# A lower bound from separate bonds, with squares for the couplings between them: 6 electrons in 5 orbitals of fluoroacetylene

Fluoroacetylene (C₂HF, SMILES C#CF, with its heavy atoms numbered from the left). Bond lengths in Å: C1–C2 1.19; C1–H 1.05. We keep 6 electrons in 5 atom-centred combinations of RHF/6-31G* orbitals, and freeze the other 16. They are 1 = p(F), 2 = sp(C1→H), 3 = s(H), 4 = p(C1), 5 = p(C2). Only the Coulomb integrals (pp|qq) and the larger exchange integrals (pq|pq) are kept, and the mean field of the others is included in h.

H = Σ h_pq E_pq + ½ Σ (pq|rs) (E_pq E_rs − δ_qr E_ps), where E_pq = a†_p↑ a_q↑ + a†_p↓ a_q↓. It is defined by these rounded integrals, in units of 5 millihartree, with h_pq = h_qp and (pq|rs) = (qp|rs) = (rs|pq). Any others are zero.
h11 = −504, h22 = −481, h33 = −353, h44 = −436, h55 = −412, h14 = 7, h15 = −29, h23 = −91, h45 = −38
(11|11) = 186, (11|22) = 38, (11|33) = 29, (11|44) = 41, (11|55) = 73, (22|22) = 169, (22|33) = 105, (22|44) = 126, (22|55) = 64, (33|33) = 169, (33|44) = 78, (33|55) = 44, (44|44) = 125, (44|55) = 73, (55|55) = 131
(24|24) = 16

Proved bounds are rounded outwards, the gaps between them come from the printed numbers, and a number after “at most” is rounded up. Means, estimates and other approximate numbers below are rounded one at a time, so a list of them can miss its exact total in the last digit, and one that shows as zero may just be small. The bounds and gains that are used to compare choices come from unrounded coefficients, so a proof with rounded ones can differ from them. Choices that are combined are tuned again together, so their gains do not simply add.

The aim is to bound the lowest energy E of 6 electrons from below, while solving nothing larger than two orbitals. Write E12 for E_pq with p = 1 and q = 2, n1 = E11, T12 = E12 + E21, d1 = n1 (n1 − 1)/2 for double occupation, and |X|² = X†X.

An exchange integral K = (pq|pq) contributes −½ K n_p n_q − 2K S_p·S_q + K P_pq to H, where S_p is the spin in orbital p and P_pq = (E_pq² + E_qp²)/2 moves a pair. Between fragments, count its first term as part of the Coulomb repulsion.

## Choosing the fragments

Keep together pairs of orbitals that form bonds in the Hartree–Fock state, and give each fragment the number of electrons that it has there, rounded:
A: orbital 1, with two electrons
B: orbitals 2 and 3, joined by h23 = −91, with two electrons
C: orbitals 4 and 5, joined by h45 = −38, with two electrons
Solving each bond in the mean field of the rest gives occupations near m = (2, 1.2, 0.8, 1, 1). The potential that these put on each orbital from the other fragments is (182.8, 258, 180, 286, 258). Measure each fragment's excess of electrons Q, and each bond's dipole D, from them:
QA = n1 − 2, QB = n2 + n3 − 2, QC = n4 + n5 − 2
DB = (n2 − n3)/2 − 0.2, DC = (n4 − n5)/2

Then, with the mean field's double counting as the constant,
H = −681.6 + HA + HB + HC + W + 7 T14 − 29 T15 − 32 S2·S4 + 16 P24
HA = −321.2 n1 + 186 d1
HB = −223 n2 − 173 n3 + 169 d2 + 169 d3 + 105 n2 n3 − 91 T23
HC = −150 n4 − 154 n5 + 125 d4 + 131 d5 + 73 n4 n5 − 38 T45
W = 33.5 QA QB + 57 QA QC + 9 QA DB − 32 QA DC + 76 QB QC + 44 QB DC + 30 QC DB + 20 DB DC

## A trial state

Each bond's lowest singlet comes from a 3 × 3 matrix. With the electrons created in the order of their orbitals, up before down, the fragments' states are close to
φA = |2⟩, with ⟨HA⟩ ≈ −456.40
φB = 50|20⟩ + 47|↑↓⟩ − 47|↓↑⟩ + 32|02⟩, with ⟨HB⟩ ≈ −448.53 and ⟨DB²⟩ ≈ 0.41
φC = 35|20⟩ + 50|↑↓⟩ − 50|↓↑⟩ + 35|02⟩, with ⟨HC⟩ ≈ −284.32 and ⟨DC²⟩ ≈ 0.33
From the unrounded means, their product Φ has an energy of about −1870.85. Mixing in a little of what the couplings do to it, in amounts that are tuned numerically with the whole of H, gives
ψ = (1 − 0.06 DB DC − 0.05 E41 + 0.19 E51) Φ
and summing exactly over its determinants shows that E ≤ −1879.56.

## A first bound

Each T lies between −2 and 2, so the hops between fragments contribute at least −72. Each P_pq − 2 S_p·S_q is at least −1, as its two parts act on different occupations, so the exchange contributes at least −16. W has only cross terms, and since 2xy ≥ −x² − y², it becomes a sum of squares once enough of each Q² and D² is added. What is added is subtracted from that fragment's Hamiltonian. The amounts are tuned numerically. A Q² costs nothing so long as the fragment still prefers its own number of electrons, but a D² costs its mean value, so the tuning keeps those small.

Completing squares exactly, with the last Q eliminated, confirms that
W + 109.1 QA² + 108.5 QB² + 61.5 QC² + 14.7 DB² + 20.9 DC² ≥ 0.
Subtract from each fragment's Hamiltonian all the terms that were added for it to complete squares, and also μQ, with μ = −9, which changes nothing as the Q add up to zero. Its lowest levels with each number of electrons, rounded down, are then these.

| fragment | 0 | 1 | 2 | 3 | 4 |
| --- | --- | --- | --- | --- | --- |
| A | −454.40 | −439.30 | −456.40 | none | none |
| B | −452.59 | −413.40 | −454.63 | −412.40 | −450.59 |
| C | −264.00 | −265.78 | −291.85 | −277.74 | −288.00 |

Adding the lowest of each gives E ≥ −681.6 − 72 − 16 − 456.4 − 454.63 − 291.85 = −1972.48.

The lower bound is at most 92.92 below the upper bound. Evaluating each nonnegative part in ψ shows where that slack lies.

| part | slack |
| --- | --- |
| the bound on the hops | 55.97 |
| the bound on the exchange | 16.00 |
| the quadratic form | 18.39 |
| fragment A, above its lowest level | 0.91 |
| fragment B, above its lowest level | 0.18 |
| fragment C, above its lowest level | 1.47 |

## What to improve

The couplings lower the energy from Φ to ψ by only about 8.71, as they act at second order, while this bound pays for them at first order. The cure is to use squares whose large part gives zero on Φ.

For the hops, it may help to use each bond's bonding and antibonding orbitals, which are nearly full and nearly empty unless the bond is stretched. Name them after the bond, with a star for antibonding. Before normalizing, simple ones are
B = (4, 3) and B* = (3, −4) on orbitals 2 and 3, with ⟨nB*⟩ ≈ 0.02 in φB
C = (1, 1) and C* = (1, −1) on orbitals 4 and 5, with ⟨nC*⟩ ≈ 0.06 in φC
Between the normalized orbitals, the hops are
−(22/√2) T(1, C) + (36/√2) T(1, C*)

With the best coefficients, better squares would gain this much (computed, not proved).

| better squares for | gain |
| --- | --- |
| the hops as they stand | 59.70 |
| the hops in terms of bonding and antibonding orbitals | 59.86 |
| the exchange | 12.30 |
| the dipoles | 13.06 |

Combined with the exchange and the dipoles, the two ways of treating the hops would gain about 88.76 and 87.51 in all, when tuned together. Treat the hops as they stand, the exchange and the dipoles.

Besides rounding, two things can make a proof fall short: its tuning leaves safety margins, and it doesn't split a coupling between two fragments if either unrounded part would be under a fifth of it.

## Squares for the charge transfer

Let [Q > 0] and [Q < 0] project on too many and too few electrons in the fragment of orbital p. Removing an electron from p either starts from Q > 0 or ends at Q < 0, so, summing over spin,
|α a_p [Q > 0] + τ a_q|²/α + |α′ a_p† [Q < 0] − τ a_q†|²/α′ = τ T_pq + α n_p [Q > 0] + (τ²/α) n_q + α′ (2 − n_p) [Q < 0] + (τ²/α′)(2 − n_q).
The terms with α and α′ act only on ionized fragments, whose levels have room to come down. A hop's coefficient can be split into a part τ for each of its ends, to use the room in both fragments. With tuned values, and rounding up,
7 T14 + 22(2 − n1) [QA < 0] + 2.23(2 − n4) ≥ 0
−29 T15 + 110(2 − n1) [QA < 0] + 7.65(2 − n5) ≥ 0

## Squares for the exchange

The spin S_p of one orbital in a bond turns the bond's singlet into its triplet. So does the anti-Hermitian spin current S_pq − S_qp, where S_pq = ½ a_p† σ a_q with σ the Pauli matrices. A combination Y of the two annihilates the singlet if, apart from its sign, the current's coefficient is the covalent amplitude divided by the sum of the ionic ones. Rounding that gives
Y2 = S2 − 0.57(S23 − S32)

For a spin S_r in another fragment, summing over components, |α Y_p + ½ τ S_r|²/α = τ S_p·S_r + α |Y_p|² + (τ²/4α) S_r², and α can grow until an excited level of p's fragment comes down to its ground state. With tuned values, and rounding up,
−32 S2·S4 + 128|Y2|² + 2 S4² ≥ 0

Removing a pair from orbital p, with b_p = a_p↓ a_p↑, either starts from Q > 0 in its fragment or ends at Q < −1. With brackets for the projectors on these, and e_p = 1 − n_p + d_p for an empty orbital, the squares |α b_p [Q > 0] + τ b_q|²/α + |α′ b_p† [Q < −1] + τ b_q†|²/α′ give, after rounding up,
16 P24 + 82.4 d2 [QB > 0] + 3.11 d4 + 280 e2 [QB < −1] + 0.92 e4 ≥ 0

## Squares for the dispersion

Give half of each product of two dipoles to each of its bonds. The terms of W with a dipole are then Σ D V, where the fields are
VB = 9 QA + 30 QC + 10 DC
VC = −32 QA + 44 QB + 10 DB
D doesn't vanish on a bond's state φ, but the anti-Hermitian current E_pq − E_qp excites φ in nearly the same way. So R = D + y (E_pq − E_qp) nearly annihilates it, when y minimizes the length of Rφ:
RB = DB − 0.42(E23 − E32), with ⟨|RB|²⟩ ≈ 0.001 in φB
RC = DC − 0.35(E45 − E54), with ⟨|RC|²⟩ ≈ 0.000 in φC
The current drops out of the cross term of the square w |R + V/2w|² = w |R|² + D V + V²/4w, because it commutes with V. That replaces D V by −V²/4w, a polarization energy, and subtracts w |R|² from the bond's Hamiltonian. So w can grow until that brings one of the bond's other levels down to φ. Tuning all the coefficients together gives w = 62 for B and w = 55 for C. What is left of W is its terms with two Q, which we call W′.

## The improved bound

Completing squares exactly, with the last Q eliminated, confirms that
W′ − VB²/248 − VC²/220 + 22.2 QA² + 51.2 QB² + 45.6 QC² + 1.4 DB² + 0.8 DC² ≥ 0.
Subtract from each fragment's Hamiltonian all the terms that were added for it to complete squares, and also μQ, with μ = 20, which changes nothing as the Q add up to zero. Its lowest levels with each number of electrons, rounded down, are then these.

| fragment | 0 | 1 | 2 | 3 | 4 |
| --- | --- | --- | --- | --- | --- |
| A | −312.80 | −455.40 | −456.40 | none | none |
| B | −447.34 | −398.90 | −449.30 | −447.55 | −363.74 |
| C | −163.08 | −233.10 | −296.55 | −294.82 | −285.51 |

Adding the lowest of each gives E ≥ −681.6 − 456.4 − 449.3 − 296.55 = −1883.85.

The lower bound is at most 4.29 below the upper bound. Evaluating each nonnegative part in ψ shows where that slack lies.

| part | slack |
| --- | --- |
| the squares for T14 | 0.33 |
| the squares for T15 | 0.27 |
| the squares for S2·S4 | 1.01 |
| the squares for P24 | 0.69 |
| the square with RB | 0.16 |
| the square with RC | 0.23 |
| the quadratic form | 0.76 |
| fragment A, above its lowest level | 0.05 |
| fragment B, above its lowest level | 0.18 |
| fragment C, above its lowest level | 0.59 |
| rounding of the total and of the rows above | 0.02 |

## Result

So −1883.85 ≤ E ≤ −1879.56 is proved for this Hamiltonian. The window is 4.29 wide (about 21 millihartree). Diagonalizing in floating point gives E ≈ −1880.18, which isn't part of the proof.

# The same method for 6 electrons in 5 orbitals of fluoroacetylene with its C1–H bond stretched to 1.45 Å

Fluoroacetylene (C₂HF, SMILES C#CF, with its heavy atoms numbered from the left), with its C1–H bond stretched from 1.05 to 1.45 Å. Bond lengths in Å: C1–C2 1.19. We keep 6 electrons in 5 atom-centred combinations of RHF/6-31G* orbitals, and freeze the other 16. They are 1 = p(F), 2 = sp(C1→H), 3 = s(H), 4 = p(C1), 5 = p(C2). Only the Coulomb integrals (pp|qq) and the larger exchange integrals (pq|pq) are kept, and the mean field of the others is included in h.

H = Σ h_pq E_pq + ½ Σ (pq|rs) (E_pq E_rs − δ_qr E_ps), where E_pq = a†_p↑ a_q↑ + a†_p↓ a_q↓. It is defined by these rounded integrals, in units of 5 millihartree, with h_pq = h_qp and (pq|rs) = (qp|rs) = (rs|pq). Any others are zero.
h11 = −501, h22 = −461, h33 = −334, h44 = −417, h55 = −405, h14 = 7, h15 = −29, h23 = −48, h45 = −38
(11|11) = 186, (11|22) = 37, (11|33) = 27, (11|44) = 41, (11|55) = 73, (22|22) = 152, (22|33) = 84, (22|44) = 119, (22|55) = 62, (33|33) = 151, (33|44) = 64, (33|55) = 38, (44|44) = 126, (44|55) = 73, (55|55) = 131
(24|24) = 15

The aim is to bound the lowest energy E of 6 electrons from below, while solving nothing larger than two orbitals.

## Choosing the fragments

Keep together pairs of orbitals that form bonds in the Hartree–Fock state, and give each fragment the number of electrons that it has there, rounded:
A: orbital 1, with two electrons
B: orbitals 2 and 3, joined by h23 = −48, with two electrons
C: orbitals 4 and 5, joined by h45 = −38, with two electrons
Solving each bond in the mean field of the rest gives occupations near m = (2, 1.2, 0.8, 1, 1). The potential that these put on each orbital from the other fragments is (180, 247.5, 156, 267, 250.8). Measure each fragment's excess of electrons Q, and each bond's dipole D, from them:
QA = n1 − 2, QB = n2 + n3 − 2, QC = n4 + n5 − 2
DB = (n2 − n3)/2 − 0.2, DC = (n4 − n5)/2

Then, with the mean field's double counting as the constant,
H = −649.8 + HA + HB + HC + W + 7 T14 − 29 T15 − 30 S2·S4 + 15 P24
HA = −321 n1 + 186 d1
HB = −213.5 n2 − 178 n3 + 152 d2 + 151 d3 + 84 n2 n3 − 48 T23
HC = −150 n4 − 154.2 n5 + 126 d4 + 131 d5 + 73 n4 n5 − 38 T45
W = 32 QA QB + 57 QA QC + 10 QA DB − 32 QA DC + 68.875 QB QC + 37.75 QB DC + 35.75 QC DB + 23.5 DB DC

## A trial state

Each bond's lowest singlet comes from a 3 × 3 matrix. With the electrons created in the order of their orbitals, up before down, the fragments' states are close to
φA = |2⟩, with ⟨HA⟩ ≈ −456.00
φB = 46|20⟩ + 50|↑↓⟩ − 50|↓↑⟩ + 28|02⟩, with ⟨HB⟩ ≈ −378.55 and ⟨DB²⟩ ≈ 0.34
φC = 35|20⟩ + 50|↑↓⟩ − 50|↓↑⟩ + 35|02⟩, with ⟨HC⟩ ≈ −284.36 and ⟨DC²⟩ ≈ 0.33
From the unrounded means, their product Φ has an energy of about −1768.70. Mixing in a little of what the couplings do to it, in amounts that are tuned numerically with the whole of H, gives
ψ = (1 − 0.08 DB DC − 0.05 E41 + 0.19 E51) Φ
and summing exactly over its determinants shows that E ≤ −1777.52.

## A first bound

Each T lies between −2 and 2, so the hops between fragments contribute at least −72. Each P_pq − 2 S_p·S_q is at least −1, as its two parts act on different occupations, so the exchange contributes at least −15.

Completing squares exactly, with the last Q eliminated, confirms that
W + 95.2 QA² + 77.6 QB² + 54.5 QC² + 21.7 DB² + 23.9 DC² ≥ 0.
Subtract from each fragment's Hamiltonian all the terms that were added for it to complete squares, and also μQ, with μ = −36, which changes nothing as the Q add up to zero. Its lowest levels with each number of electrons, rounded down, are then these.

| fragment | 0 | 1 | 2 | 3 | 4 |
| --- | --- | --- | --- | --- | --- |
| A | −452.80 | −452.20 | −456.00 | none | none |
| B | −383.27 | −365.49 | −386.35 | −365.35 | −383.27 |
| C | −290.00 | −286.64 | −293.04 | −244.28 | −205.40 |

Adding the lowest of each gives E ≥ −649.8 − 72 − 15 − 456 − 386.35 − 293.04 = −1872.19.

The lower bound is at most 94.67 below the upper bound.

| part | slack |
| --- | --- |
| the bound on the hops | 55.96 |
| the bound on the exchange | 15.00 |
| the quadratic form | 19.49 |
| fragment A, above its lowest level | 0.20 |
| fragment B, above its lowest level | 0.51 |
| fragment C, above its lowest level | 3.49 |
| rounding of the total and of the rows above | 0.02 |

## What to improve

The couplings lower the energy from Φ to ψ by only about 8.82, as they act at second order, while this bound pays for them at first order.

For the hops, it may help to use each bond's bonding and antibonding orbitals, which are nearly full and nearly empty unless the bond is stretched. Before normalizing, simple ones are
B = (4, 3) and B* = (3, −4) on orbitals 2 and 3, with ⟨nB*⟩ ≈ 0.05 in φB
C = (1, 1) and C* = (1, −1) on orbitals 4 and 5, with ⟨nC*⟩ ≈ 0.06 in φC
Between the normalized orbitals, the hops are
−(22/√2) T(1, C) + (36/√2) T(1, C*)

With the best coefficients, better squares would gain this much (computed, not proved).

| better squares for | gain |
| --- | --- |
| the hops as they stand | 57.16 |
| the hops in terms of bonding and antibonding orbitals | 57.62 |
| the exchange | 9.94 |
| the dipoles | 15.48 |

Combined with the exchange and the dipoles, the two ways of treating the hops would gain about 87.22 and 86.27 in all, when tuned together. Treat the hops as they stand, the exchange and the dipoles.

## Squares for the charge transfer

With tuned values, and rounding up,
7 T14 + 17(2 − n1) [QA < 0] + 2.89(2 − n4) ≥ 0
−29 T15 + 93.7(2 − n1) [QA < 0] + 8.98(2 − n5) ≥ 0

## Squares for the exchange

The spin S_p of one orbital in a bond turns the bond's singlet into its triplet. So does the anti-Hermitian spin current S_pq − S_qp, where S_pq = ½ a_p† σ a_q with σ the Pauli matrices. A combination Y of the two annihilates the singlet if, apart from its sign, the current's coefficient is the covalent amplitude divided by the sum of the ionic ones. Rounding that gives
Y2 = S2 − 0.68(S23 − S32)
Y4 = S4 − 0.71(S45 − S54)

With tuned values, and rounding up,
−20 S2·S4 + 43|Y2|² + 2.33 S4² ≥ 0
−10 S2·S4 + 26|Y4|² + 0.97 S2² ≥ 0

Removing a pair from orbital p, with b_p = a_p↓ a_p↑, either starts from Q > 0 in its fragment or ends at Q < −1. With brackets for the projectors on these, and e_p = 1 − n_p + d_p for an empty orbital, the squares |α b_p [Q > 0] + τ b_q|²/α + |α′ b_p† [Q < −1] + τ b_q†|²/α′ give
8 P24 + 22 d2 [QB > 0] + 2.91 d4 + 208 e2 [QB < −1] + 0.31 e4 ≥ 0
7 P24 + 24 d4 [QC > 0] + 2.05 d2 + 71 e4 [QC < −1] + 0.7 e2 ≥ 0

## Squares for the dispersion

The terms of W with a dipole are then Σ D V, where the fields are
VB = 10 QA + 35.75 QC + 11.75 DC
VC = −32 QA + 37.75 QB + 11.75 DB
D doesn't vanish on a bond's state φ, but the anti-Hermitian current E_pq − E_qp excites φ in nearly the same way. So R = D + y (E_pq − E_qp) nearly annihilates it, when y minimizes the length of Rφ:
RB = DB − 0.36(E23 − E32), with ⟨|RB|²⟩ ≈ 0.004 in φB
RC = DC − 0.35(E45 − E54), with ⟨|RC|²⟩ ≈ 0.000 in φC
Tuning all the coefficients together gives w = 62 for B and w = 58.1 for C.

## The improved bound

Completing squares exactly, with the last Q eliminated, confirms that
W′ − VB²/248 − VC²/232.4 + 20.3 QA² + 40.3 QB² + 49 QC² + 2.6 DB² + DC² ≥ 0.
Subtract from each fragment's Hamiltonian all the terms that were added for it to complete squares, and also μQ, with μ = −3, which changes nothing as the Q add up to zero. Its lowest levels with each number of electrons, rounded down, are then these.

| fragment | 0 | 1 | 2 | 3 | 4 |
| --- | --- | --- | --- | --- | --- |
| A | −308.60 | −455.00 | −456.00 | none | none |
| B | −378.49 | −318.88 | −380.76 | −379.00 | −325.84 |
| C | −297.05 | −276.45 | −298.80 | −296.89 | −276.31 |

Adding the lowest of each gives E ≥ −649.8 − 456 − 380.76 − 298.8 = −1785.36.

The lower bound is at most 7.84 below the upper bound.

| part | slack |
| --- | --- |
| the squares for T14 | 0.71 |
| the squares for T15 | 0.70 |
| the squares for S2·S4 | 2.06 |
| the squares for P24 | 1.70 |
| the square with RB | 0.38 |
| the square with RC | 0.21 |
| the quadratic form | 1.12 |
| fragment A, above its lowest level | 0.05 |
| fragment B, above its lowest level | 0.03 |
| fragment C, above its lowest level | 0.88 |

## Result

So −1785.36 ≤ E ≤ −1777.52 is proved for this Hamiltonian. The window is 7.84 wide (about 39 millihartree). Diagonalizing in floating point gives E ≈ −1778.34, which isn't part of the proof.

# The same method for 6 electrons in 5 orbitals of fluoroacetylene with its C1–H bond stretched to 2.45 Å

Fluoroacetylene (C₂HF, SMILES C#CF, with its heavy atoms numbered from the left), with its C1–H bond stretched from 1.05 to 2.45 Å. Bond lengths in Å: C1–C2 1.19. We keep 6 electrons in 5 atom-centred combinations of RHF/6-31G* orbitals, and freeze the other 16. They are 1 = p(F), 2 = sp(C1→H), 3 = s(H), 4 = p(C1), 5 = p(C2). Only the Coulomb integrals (pp|qq) and the larger exchange integrals (pq|pq) are kept, and the mean field of the others is included in h.

H = Σ h_pq E_pq + ½ Σ (pq|rs) (E_pq E_rs − δ_qr E_ps), where E_pq = a†_p↑ a_q↑ + a†_p↓ a_q↓. It is defined by these rounded integrals, in units of 5 millihartree, with h_pq = h_qp and (pq|rs) = (qp|rs) = (rs|pq). Any others are zero.
h11 = −495, h22 = −421, h33 = −273, h44 = −392, h55 = −396, h14 = 7, h15 = −29, h23 = −13, h45 = −38
(11|11) = 186, (11|22) = 36, (11|33) = 22, (11|44) = 41, (11|55) = 73, (22|22) = 132, (22|33) = 54, (22|44) = 111, (22|55) = 60, (33|33) = 130, (33|44) = 43, (33|55) = 30, (44|44) = 126, (44|55) = 73, (55|55) = 131
(24|24) = 14

The aim is to bound the lowest energy E of 6 electrons from below, while solving nothing larger than two orbitals.

## Choosing the fragments

Keep together pairs of orbitals that form bonds in the Hartree–Fock state, and give each fragment the number of electrons that it has there, rounded:
A: orbital 1, with two electrons
B: orbitals 2 and 3, joined by h23 = −13, with two electrons
C: orbitals 4 and 5, joined by h45 = −38, with two electrons
Solving each bond in the mean field of the rest gives occupations near m = (2, 1.1, 0.9, 1, 1). The potential that these put on each orbital from the other fragments is (173.4, 236, 117, 235.1, 239). Measure each fragment's excess of electrons Q, and each bond's dipole D, from them:
QA = n1 − 2, QB = n2 + n3 − 2, QC = n4 + n5 − 2
DB = (n2 − n3)/2 − 0.1, DC = (n4 − n5)/2

Then, with the mean field's double counting as the constant,
H = −592.9 + HA + HB + HC + W + 7 T14 − 29 T15 − 28 S2·S4 + 14 P24
HA = −321.6 n1 + 186 d1
HB = −185 n2 − 156 n3 + 132 d2 + 130 d3 + 54 n2 n3 − 13 T23
HC = −156.9 n4 − 157 n5 + 126 d4 + 131 d5 + 73 n4 n5 − 38 T45
W = 29 QA QB + 57 QA QC + 14 QA DB − 32 QA DC + 59.25 QB QC + 28.5 QB DC + 45.5 QC DB + 31 DB DC

## A trial state

Each bond's lowest singlet comes from a 3 × 3 matrix. With the electrons created in the order of their orbitals, up before down, the fragments' states are close to
φA = |2⟩, with ⟨HA⟩ ≈ −457.20
φB = 22|20⟩ + 50|↑↓⟩ − 50|↓↑⟩ + 11|02⟩, with ⟨HB⟩ ≈ −295.81 and ⟨DB²⟩ ≈ 0.10
φC = 36|20⟩ + 50|↑↓⟩ − 50|↓↑⟩ + 34|02⟩, with ⟨HC⟩ ≈ −294.07 and ⟨DC²⟩ ≈ 0.33
From the unrounded means, their product Φ has an energy of about −1640.00. Mixing in a little of what the couplings do to it, in amounts that are tuned numerically with the whole of H, gives
ψ = (1 − 0.11 DB DC − 0.05 E41 + 0.19 E51) Φ
and summing exactly over its determinants shows that E ≤ −1649.05.

## A first bound

Each T lies between −2 and 2, so the hops between fragments contribute at least −72. Each P_pq − 2 S_p·S_q is at least −1, as its two parts act on different occupations, so the exchange contributes at least −14.

Completing squares exactly, with the last Q eliminated, confirms that
W + 83.8 QA² + 49.4 QB² + 49.6 QC² + 41.2 DB² + 26 DC² ≥ 0.
Subtract from each fragment's Hamiltonian all the terms that were added for it to complete squares, and also μQ, with μ = −51, which changes nothing as the Q add up to zero. Its lowest levels with each number of electrons, rounded down, are then these.

| fragment | 0 | 1 | 2 | 3 | 4 |
| --- | --- | --- | --- | --- | --- |
| A | −437.20 | −456.40 | −457.20 | none | none |
| B | −300.02 | −298.25 | −302.90 | −297.65 | −300.02 |
| C | −300.40 | −302.06 | −303.60 | −239.53 | −175.20 |

Adding the lowest of each gives E ≥ −592.9 − 72 − 14 − 457.2 − 302.9 − 303.6 = −1742.6.

The lower bound is at most 93.55 below the upper bound.

| part | slack |
| --- | --- |
| the bound on the hops | 55.78 |
| the bound on the exchange | 14.00 |
| the quadratic form | 16.46 |
| fragment A, above its lowest level | 0.04 |
| fragment B, above its lowest level | 2.79 |
| fragment C, above its lowest level | 4.47 |
| rounding of the total and of the rows above | 0.01 |

## What to improve

The couplings lower the energy from Φ to ψ by only about 9.05, as they act at second order, while this bound pays for them at first order.

For the hops, it may help to use each bond's bonding and antibonding orbitals, which are nearly full and nearly empty unless the bond is stretched. Before normalizing, simple ones are
B = (1, 1) and B* = (1, −1) on orbitals 2 and 3, with ⟨nB*⟩ ≈ 0.41 in φB
C = (1, 1) and C* = (1, −1) on orbitals 4 and 5, with ⟨nC*⟩ ≈ 0.06 in φC
Between the normalized orbitals, the hops are
−(22/√2) T(1, C) + (36/√2) T(1, C*)

With the best coefficients, better squares would gain this much (computed, not proved).

| better squares for | gain |
| --- | --- |
| the hops as they stand | 52.62 |
| the hops in terms of bonding and antibonding orbitals | 50.24 |
| the exchange | 7.69 |
| the dipoles | 14.54 |

Combined with the exchange and the dipoles, the two ways of treating the hops would gain about 76.84 and 74.11 in all, when tuned together. Treat the hops as they stand, the exchange and the dipoles.

## Squares for the charge transfer

With tuned values, and rounding up,
7 T14 + 12.4(2 − n1) [QA < 0] + 3.96(2 − n4) ≥ 0
−29 T15 + 70.9(2 − n1) [QA < 0] + 11.87(2 − n5) ≥ 0

## Squares for the exchange

The spin S_p of one orbital in a bond turns the bond's singlet into its triplet. So does the anti-Hermitian spin current S_pq − S_qp, where S_pq = ½ a_p† σ a_q with σ the Pauli matrices. A combination Y of the two annihilates the singlet if, apart from its sign, the current's coefficient is the covalent amplitude divided by the sum of the ionic ones. Rounding that gives
Y4 = S4 − 0.71(S45 − S54)

With tuned values, and rounding up,
−28 S2·S4 + 23.3|Y4|² + 8.42 S2² ≥ 0

Removing a pair from orbital p, with b_p = a_p↓ a_p↑, either starts from Q > 0 in its fragment or ends at Q < −1. With brackets for the projectors on these, and e_p = 1 − n_p + d_p for an empty orbital, the squares |α b_p [Q > 0] + τ b_q|²/α + |α′ b_p† [Q < −1] + τ b_q†|²/α′ give
14 P24 + 51.6 d4 [QC > 0] + 3.8 d2 + 23.7 e4 [QC < −1] + 8.28 e2 ≥ 0

## Squares for the dispersion

The terms of W with a dipole are then Σ D V, where the fields are
VB = 14 QA + 45.5 QC + 15.5 DC
VC = −32 QA + 28.5 QB + 15.5 DB
D doesn't vanish on a bond's state φ, but the anti-Hermitian current E_pq − E_qp excites φ in nearly the same way. So R = D + y (E_pq − E_qp) nearly annihilates it, when y minimizes the length of Rφ:
RB = DB − 0.16(E23 − E32), with ⟨|RB|²⟩ ≈ 0.009 in φB
RC = DC − 0.35(E45 − E54), with ⟨|RC|²⟩ ≈ 0.000 in φC
Tuning all the coefficients together gives w = 52.5 for B and w = 52.3 for C.

## The improved bound

Completing squares exactly, with the last Q eliminated, confirms that
W′ − VB²/210 − VC²/209.2 + 21.7 QA² + 30.5 QB² + 48.7 QC² + 6.1 DB² + 3.4 DC² ≥ 0.
Subtract from each fragment's Hamiltonian all the terms that were added for it to complete squares, and also μQ, with μ = −30, which changes nothing as the Q add up to zero. Its lowest levels with each number of electrons, rounded down, are then these.

| fragment | 0 | 1 | 2 | 3 | 4 |
| --- | --- | --- | --- | --- | --- |
| A | −313.40 | −456.60 | −457.20 | none | none |
| B | −190.87 | −263.82 | −303.57 | −302.51 | −270.39 |
| C | −310.16 | −311.87 | −312.50 | −311.22 | −265.20 |

Adding the lowest of each gives E ≥ −592.9 − 457.2 − 303.57 − 312.5 = −1666.17.

The lower bound is at most 17.12 below the upper bound.

| part | slack |
| --- | --- |
| the squares for T14 | 1.45 |
| the squares for T15 | 2.35 |
| the squares for S2·S4 | 6.01 |
| the squares for P24 | 1.65 |
| the square with RB | 0.92 |
| the square with RC | 0.24 |
| the quadratic form | 1.49 |
| fragment A, above its lowest level | 0.03 |
| fragment B, above its lowest level | 0.51 |
| fragment C, above its lowest level | 2.46 |
| rounding of the total and of the rows above | 0.01 |

## Result

So −1666.17 ≤ E ≤ −1649.05 is proved for this Hamiltonian. The window is 17.12 wide (about 86 millihartree). Diagonalizing in floating point gives E ≈ −1650.50, which isn't part of the proof.